How strongly can an electron–hole liquid bind?

Electrons of charge −1 and principal masses 1, 1 and 2 neutralize holes of charge 1 and mass 10, in three dimensions, with Coulomb forces, in Hartree units. Both are fermions, whose numbers of flavours (spins and valleys, electrons first) are (2, 8), (6, 1), (6, 4), (8, 8) or (12, 4). We bound e, the least energy per hole over all numbers of particles.

The ratios of lower to upper bounds come from the printed numbers, and are rounded up.

Freeze one species, and let the other, with ν flavours and density ρ, move among them. By the Lieb–Thirring inequality its kinetic energy is at least K∫ρ^(5/3), with K = 0.3(6π²/(1.456ν))^(2/3)/m, where the geometric mean mass m is 1.26 for electrons and 10 for holes. Each step is rounded to the safe side.

Baxter's inequality bounds the whole Coulomb energy by −pΣ1/Dᵢ, Dᵢ being a moving particle's distance to the nearest frozen one, and p = 3. Add and subtract μ for each moving particle. Minimizing over ρ, the well (p/r − μ)₊ around each frozen particle costs at most w/√μ, with w = (π²/2)(0.6/K)^(3/2)p³. So e ≥ −μ − w/√μ.

Flavours | (2, 8) | (6, 1) | (6, 4) | (8, 8) | (12, 4)
electrons move: K | 1.773 | 0.8527 | 0.8527 | 0.7039 | 0.5372
w | 26.23 | 78.65 | 78.65 | 104.9 | 157.3
best μ | 5.56 | 11.6 | 11.6 | 14.0 | 18.4
e ≥ | −16.7 | −34.7 | −34.7 | −42.1 | −55.1
holes move: K | 0.08869 | 0.3547 | 0.1408 | 0.08869 | 0.1408
w | 2345 | 293.2 | 1173 | 2345 | 1173
best μ | 111 | 27.8 | 70.1 | 111 | 70.1
e ≥ | −334 | −83.5 | −211 | −334 | −211

Thomas–Fermi theory keeps the screening. By Teller's theorem its molecules lie above their separate atoms. For an atom of charge z, any screened potential zχ(br)/r with χ(0) = 1 gives E ≥ −1.6π(0.6/K)^(3/2)z^(5/2)I/√b − z²bJ/2, with I = ∫χ^(5/2)dy/√y and J = ∫χ′²dy. The best b turns that into −cz^(7/3)/K.

χ(y) | I, a Beta function | J | c ≤
(1 − y)³, cut at 1 | B(1/2, 17/2) = 0.6169 | 9/5 | 2.329
(1 − y)⁵, cut at 1 | B(1/2, 27/2) = 0.4869 | 25/9 | 2.298
(1 + y)^(−7/2) | B(1/2, 33/4) = 0.6265 | 49/32 | 2.229
(1 + y)^(−5) | B(1/2, 12) = 0.5170 | 25/11 | 2.237

By the Lieb–Oxford inequality, exchange and correlation gain at most 1.64∫ρ^(4/3). A share x of the kinetic energy caps that at 1.64²/(4xK) for each moving particle. So e ≥ −a/(1 − x) − s/x, which at best is −(√a + √s)², with the atoms' a = 2.229/K and s = 0.6724/K. Finally, split H = (T₁ + θV) + (T₂ + (1 − θ)V) to use both kinetic energies. Bounds −A and −B go with the coupling's square, so e ≥ −θ²A − (1 − θ)²B, or −AB/(A + B) at best.

Flavours | (2, 8) | (6, 1) | (6, 4) | (8, 8) | (12, 4)
electrons move: a | 1.258 | 2.615 | 2.615 | 3.167 | 4.150
s | 0.3793 | 0.7886 | 0.7886 | 0.9553 | 1.252
e ≥ | −3.02 | −6.28 | −6.28 | −7.61 | −9.97
holes move: a | 25.14 | 6.285 | 15.84 | 25.14 | 15.84
s | 7.582 | 1.896 | 4.776 | 7.582 | 4.776
e ≥ | −60.4 | −15.1 | −38.1 | −60.4 | −38.1
electrons' θ, by Teller | 0.95 | 0.71 | 0.86 | 0.89 | 0.79
e ≥, both, by Baxter | −16.0 | −24.6 | −29.8 | −37.4 | −43.7
e ≥, both, by Teller | −2.88 | −4.44 | −5.40 | −6.76 | −7.91

From above, distant excitons with a spherical 1s orbital and the direction-averaged reduced mass 15/14 give e ≤ −0.5357. Fermi seas at hole density n give tn^(2/3) − un^(1/3), or −u²/(4t) at best.

Flavours | (2, 8) | (6, 1) | (6, 4) | (8, 8) | (12, 4)
t, kinetic | 2.393 | 1.552 | 1.277 | 1.019 | 0.8711
u, exchange | 1.196 | 1.437 | 1.092 | 0.9256 | 0.9883
e ≤, seas | −0.149 | −0.332 | −0.233 | −0.210 | −0.280
best lower/best upper | 5.38 | 8.29 | 10.1 | 12.7 | 14.8

So the matter is stable, and its binding is known to within a factor that runs from 5.38 to 14.8.